Handy–Bessis bounds for the potential −1/r + 0.25r³ + r⁶ (three dimensions, ℓ = 0)

A particle in three dimensions has H = p² + V(r), with V = −1/r + 0.25r³ + r⁶ and ħ = 2m = 1. Its angular momentum is ℓ = 0. Bound the lowest level of this sector, E₀.

Bounds, including derived ones, are rounded outwards (lower ones down, upper ones up). Widths come from the printed numbers.

The reduced radial function u obeys −u″ + Uu = Eu, with U = V, and vanishes at the origin like r. The lowest state has no node, so μₜ = ∫rᵗ Gu dr, with G = r, are the moments of a positive measure. For a test function Gh, (H − E)Gh = GR with
  R = −h″ − 2r⁻¹h′ + (r⁶ + 0.25r³ − r⁻¹ − E)h.
At E = E₀, ∫GRu dr = 0. Taking h = rᵗ gives
  μₜ₊₆ + 0.25μₜ₊₃ − Eμₜ − μₜ₋₁ − t(t + 1)μₜ₋₂ = 0
With μ₀ = 1, in terms of E, μ₁, μ₋₁, μ₂, μ₃, μ₄ and μ₅,
  μ₆ = E + μ₋₁ − 0.25μ₃
  μ₇ = 1 + Eμ₁ + 2μ₋₁ − 0.25μ₄
  μ₈ = 6 + μ₁ + Eμ₂ − 0.25μ₅
  μ₉ = (−4E + 192μ₁ − 4μ₋₁ + 16μ₂ + μ₃ + 16Eμ₃)/16

Their Hankel matrix must be positive, also when weighted by r⁻¹. For instance,
  μ₄μ₆ − μ₅² = Eμ₄ − 0.25μ₃μ₄ + μ₄μ₋₁ − μ₅² ≥ 0
  μ₅μ₇ − μ₆² = (−16E² + 8Eμ₃ + 16μ₅ − 32Eμ₋₁ + 16Eμ₁μ₅ − μ₃² + 8μ₃μ₋₁ − 4μ₄μ₅ + 32μ₅μ₋₁ − 16μ₋₁²)/16 ≥ 0
Where that fails, some h has R > 0, which the integral above forbids at E₀. At E = 1.5,
  h = r² − 4r + 4.1
  h′ = 2r − 4
  h″ = 2
  R = r⁸ − 4r⁷ + 4.1r⁶ + 0.25r⁵ − r⁴ + 1.025r³ − 1.5r² + 5r − 8.15 + 3.9r⁻¹
R is positive for r > 0, with minimum 0.36 at r ≈ 0.831. As h > 0 too, the local energy E + R/h exceeds E, and E₀ > 1.5 (Barta).
At E = 3.4,
  h = r⁴ − 5.4r³ + 8r² + 0.9r − 6.44
  h′ = 4r³ − 16.2r² + 16r + 0.9
  h″ = 12r² − 32.4r + 16
  R = r¹⁰ − 5.4r⁹ + 8r⁸ + 1.15r⁷ − 7.79r⁶ + 2r⁵ − 3.175r⁴ + 15.75r³ − 41.8r² + 53.74r − 27.004 + 4.64r⁻¹
R is positive for r > 0, with minimum 0.13 at r ≈ 1.32. Here h changes sign at r ≈ 1.67. Kept only where h < 0, so that hR < 0, the test function is a trial state of energy below E, so E₀ < 3.4.
The table has the best bounds found as more moments are used, each with an exactly checked h. Diagonalization guides the search for E. The interval's width is relative to the first excitation energy in this sector, E₁ − E₀ ≈ 10.6.

moments up to | matrix size | E₀ | width | seconds
r⁶ | 4 | none | — | 0.02
r⁸ | 5 | ≥ 1.9 | — | 0.04
r¹⁰ | 6 | [2.47, 3.25] | 0.074 | 0.05
r¹² | 7 | [2.74, 2.97] | 0.022 | 0.06
r¹⁴ | 8 | [2.849, 2.908] | 0.0056 | 0.06
r¹⁶ | 9 | [2.856, 2.8700] | 0.0013 | 0.08
r²⁰ | 11 | [2.8663, 2.86699] | 6.5×10⁻⁵ | 0.1
r²⁴ | 13 | [2.866847, 2.866876] | 2.7×10⁻⁶ | 0.2
r²⁸ | 15 | [2.8668661, 2.8668674] | 1.2×10⁻⁷ | 0.3

With moments up to r¹⁰: without the matrix weighted by r⁻¹, only E₀ ≥ 2.2 is found. Any positive factor may multiply both the measure and the test function, which changes the recursion. With moments up to r¹⁰, and factors scaled to the diagonalized state's size:

factor | E₀ | width
exp(−r) | [2.65, 4.2] | 0.15
exp(−2r) | [2.2, 3.9] | 0.16
exp(−5r) | [2.2, 5.4] | 0.30
exp(−0.5r²) | [2.74, 3.4] | 0.062
exp(−r²) | [2.54, 2.99] | 0.042
exp(−3r²) | [−6.7, 5.3] | 1.1

With the factor exp(−r²),
  R = −h″ + (4r − 2r⁻¹)h′ + (r⁶ + 0.25r³ − 4r² + 6 − r⁻¹ − E)h
  μₜ₊₆ + 0.25μₜ₊₃ − 4μₜ₊₂ + [2(2t + 3) − E]μₜ − μₜ₋₁ − t(t + 1)μₜ₋₂ = 0
At E = 2.84,
  h = r⁶ − 4r⁵ + 5.6r⁴ − 5.4r³ + 4.92r² − 3.26r + 5.95
  h′ = 6r⁵ − 20r⁴ + 22.4r³ − 16.2r² + 9.84r − 3.26
  h″ = 30r⁴ − 80r³ + 67.2r² − 32.4r + 9.84
  R = r¹² − 4r¹¹ + 5.6r¹⁰ − 5.15r⁹ − 0.08r⁸ + 14.14r⁷ + 9.36r⁶ − 70.81r⁵ + 48.801r⁴ + 47.0635r³ − 75.4928r² + 36.5384r − 7.458 + 0.57r⁻¹
R is positive for r > 0, with minimum 0.021 at r ≈ 1.14. Also h > 0, so E₀ > 2.84.
At E = 3.04,
  h = r⁴ + 2r³ − 6.2r² + 5.5r − 11.3
  h′ = 4r³ + 6r² − 12.4r + 5.5
  h″ = 12r² + 12r − 12.4
  R = r¹⁰ + 2r⁹ − 6.2r⁸ + 5.75r⁷ − 14.8r⁶ − 9.55r⁵ + 45.135r⁴ + 4.095r³ − 44.752r² + 20.48r − 1.748 + 0.3r⁻¹
R is positive for r > 0, with minimum 0.20 at r ≈ 0.678. Here h changes sign at r ≈ 1.77, so E₀ < 3.04.

moments up to | E₀ with this factor | width | seconds
r⁶ | none | — | 0.02
r⁸ | [1.7, 4.1] | 0.23 | 0.04
r¹⁰ | [2.54, 2.99] | 0.042 | 0.05
r¹² | [2.848, 2.97] | 0.012 | 0.06
r¹⁴ | [2.851, 2.875] | 0.0023 | 0.07
r¹⁶ | [2.8640, 2.8688] | 4.5×10⁻⁴ | 0.09
r²⁰ | [2.86670, 2.866898] | 1.9×10⁻⁵ | 0.1
r²⁴ | [2.8668634, 2.8668704] | 6.6×10⁻⁷ | 0.2
r²⁸ | [2.8668666, 2.8668670] | 3.8×10⁻⁸ | 0.3

Let E* be the lowest level for ℓ = 1. With test functions r² exp(−r²) h,
  R = −h″ + (4r − 4r⁻¹)h′ + (r⁶ + 0.25r³ − 4r² + 10 − r⁻¹ − E)h
  μₜ₊₆ + 0.25μₜ₊₃ − 4μₜ₊₂ + [2(2t + 5) − E]μₜ − μₜ₋₁ − t(t + 3)μₜ₋₂ = 0
  μ₆ = −10 + E + μ₋₁ + 4μ₂ − 0.25μ₃
  μ₇ = 1 − 14μ₁ + Eμ₁ + 4μ₋₁ + 4μ₃ − 0.25μ₄
  μ₈ = 10 + μ₁ − 18μ₂ + Eμ₂ + 4μ₄ − 0.25μ₅
At E = 7.2,
  h = r⁴ − 4.7r³ + 7r² − 4.66r + 3.3
  h′ = 4r³ − 14.1r² + 14r − 4.66
  h″ = 12r² − 28.2r + 14
  R = r¹⁰ − 4.7r⁹ + 7r⁸ − 4.41r⁷ − 1.875r⁶ + 20.55r⁵ − 10.365r⁴ − 51.095r³ + 39.1r² + 45.912r − 56.1 + 15.34r⁻¹
R is positive for r > 0, with minimum 0.071 at r ≈ 1.20. Also h > 0, so E* > 7.2.
At E = 8.1,
  h = r⁴ + 30r³ − 30r² + 10r − 96
  h′ = 4r³ + 90r² − 60r + 10
  h″ = 12r² + 180r − 60
  R = r¹⁰ + 30r⁹ − 30r⁸ + 10.25r⁷ − 92.5r⁶ − 127.5r⁵ + 140.4r⁴ + 352r³ + 29r² − 451r + 107.6 + 56r⁻¹
R is positive for r > 0, with minimum 7.2 at r ≈ 0.751. Here h changes sign at r ≈ 1.75, so E* < 8.1.
Moments up to r²⁸ put E* in [7.5746702, 7.5746706], and E* − E₀ in [4.7078032, 4.7078040].